How much frustration a ferromagnet on a planar tiling (4.7²; 7³) survives, J = (−1, −1, J₃)

Spins 1/2 sit on an infinite planar tiling with the polygons (4.7²; 7³) around its vertices. Its 2D cell has twelve sites (A1 to A8, B1 to B4), and B2(0,−1) is B2 shifted by (0,−1) cells. Each cell's 18 bonds form three symmetry classes:
class 1, J₁ = −1: A1–B1, A2–B3, A3–B4, A4–B2(0,−1), A5–B2, A6–B4, A7–B1(1,0), A8–B3(1,1) (making three-site paths)
class 2, J₂ = −1: A1–A2, A1–A3, A2–A4, A3–A4, A5–A6, A5–A8, A6–A7, A7–A8 (making squares)
class 3, J₃ > 0: B1–B2, B3–B4(−1,0) (making dimers)
H = Σ J Sᵢ·Sⱼ counts each bond once, with ħ = 1. Bound J₃*, the largest J₃ at which the fully polarized state is a ground state.

Bounds are rounded outwards (lower ones down, upper ones up), and a tiny safety margin can shift even round values. Gaps and percentages come from the printed bounds.

Let p₁, p₂, p₃ average the singlet projector Π = 1/4 − S·S by class. A cell's energy exceeds the polarized state's by 8p₁ + 8p₂ − 2J₃p₃. Three spins obey aΠ₁₂ + bΠ₂₃ ≥ Π₁₃/(1/a + 1/b) for a, b > 0, like conductances in series. The path B1–A7(−1,0)–A8(−1,0)–B3(0,1)–A2(0,1)–A4(0,1)–B2 spans a class-3 bond. Sharing each ferromagnetic coupling among that path's symmetry copies gives 1 to each of its four class-1 bonds and 2 to each of its two class-2 bonds. So J₃* ≥ 1/(4 × 1 + 2 × 1/2) = 1/5.

To test magnons of long wavelength, tilt the spins by small angles proportional to u = 0, −1, 1, 0, 4, 3, 2, 3, 0, 6, −3, 3 on A1, A2, A3, A4, A5, A6, A7, A8, B1, B2, B3, B4, growing by 0 and 6 per cell along the axes. A bond's Π is then proportional to (Δu)², and by class Σ(Δu)² is 4 × 2² = 16, 8 × 1² = 8 and 2 × 6² = 72. So J₃* ≤ (16 + 8)/72 = 1/3 < 0.334.

A search for compact bound states of two, three or four magnons found none that beats one magnon.

Spread the coefficients of 8p₁ + 8p₂ − 2J₃p₃ over a cluster to make an operator W, perhaps with added terms whose weights cancel over equivalent places. If W ≥ 0, then summing its symmetry copies shows that no state lies below the polarized one, so J₃* ≥ J₃. Here are four of 26 clusters tried with tuned weights, each the best trade-off of bound and simplicity in its size range:
I, B1 with two of its three neighbours and four further sites: B1, A1, A7(−1,0), A2, A6(−1,0), B3, B4(−1,0)
II, B1 with two of its three neighbours and eight further sites: B1, A1, A7(−1,0), A2, A6(−1,0), A3, A8(−1,0), B3, B4(−1,0), B4, B3(0,1)
III, a class-3 bond with its four neighbours and six further sites: B1, B2, A1, A5, A4(0,1), A7(−1,0), A3, A6, A2(0,1), A8(−1,0), B4, B3(0,1)
IV, a class-3 bond with its four neighbours and eight further sites: B1, B2, A4(0,1), A7(−1,0), A1, A5, A2(0,1), A3, A6, A8(−1,0), A2, A3(0,1), A6(−1,0), B3(0,1)
The table has the best J₃ at which a search by Newton's method certified each, to 0.001, with the number of free weights in brackets.
cluster | sites | equal weights | tuned weights | added pair terms | added four-site terms | gap relative to 0.334 | seconds
I | 7 | 0.199 | 0.199 (1) | none free | none free | 40% | <0.1
II | 11 | 0.124 | 0.199 (3) | 0.199 (7) | 0.199 (10) | 40% | 1
III | 12 | 0.199 | 0.199 (1) | 0.284 (2) | not run | 15% | 1
IV | 14 | 0.105 | 0.199 (11) | 0.311 (62) | not run | 6.9% | 66

At J₃ = 0.19, number the sites of I from 1 to 7 and share out these weights evenly:
Π, class 1, total 8: 4.1 over 1–2, 1–3; 3.9 over 4–6, 5–7
Π, class 2, total 8: 8 over 2–4, 3–5
Π, class 3, total −0.38: −0.38 over 6–7
Interval Cholesky factorization proves W ≥ 0.013 outside the polarized multiplet, where it vanishes, so J₃* ≥ 0.19. The table's 0.199 comes from a separate certificate at that J₃, with equal weights.

The best lower bound is the table's entry for IV with added pair terms, whose certificate isn't printed. So 0.311 ≤ J₃* ≤ 0.334. Cluster IV closes 83% of the distance from 0.2 to 0.334. No state tried beats the single magnon's 0.334, but the bounds leave room for one.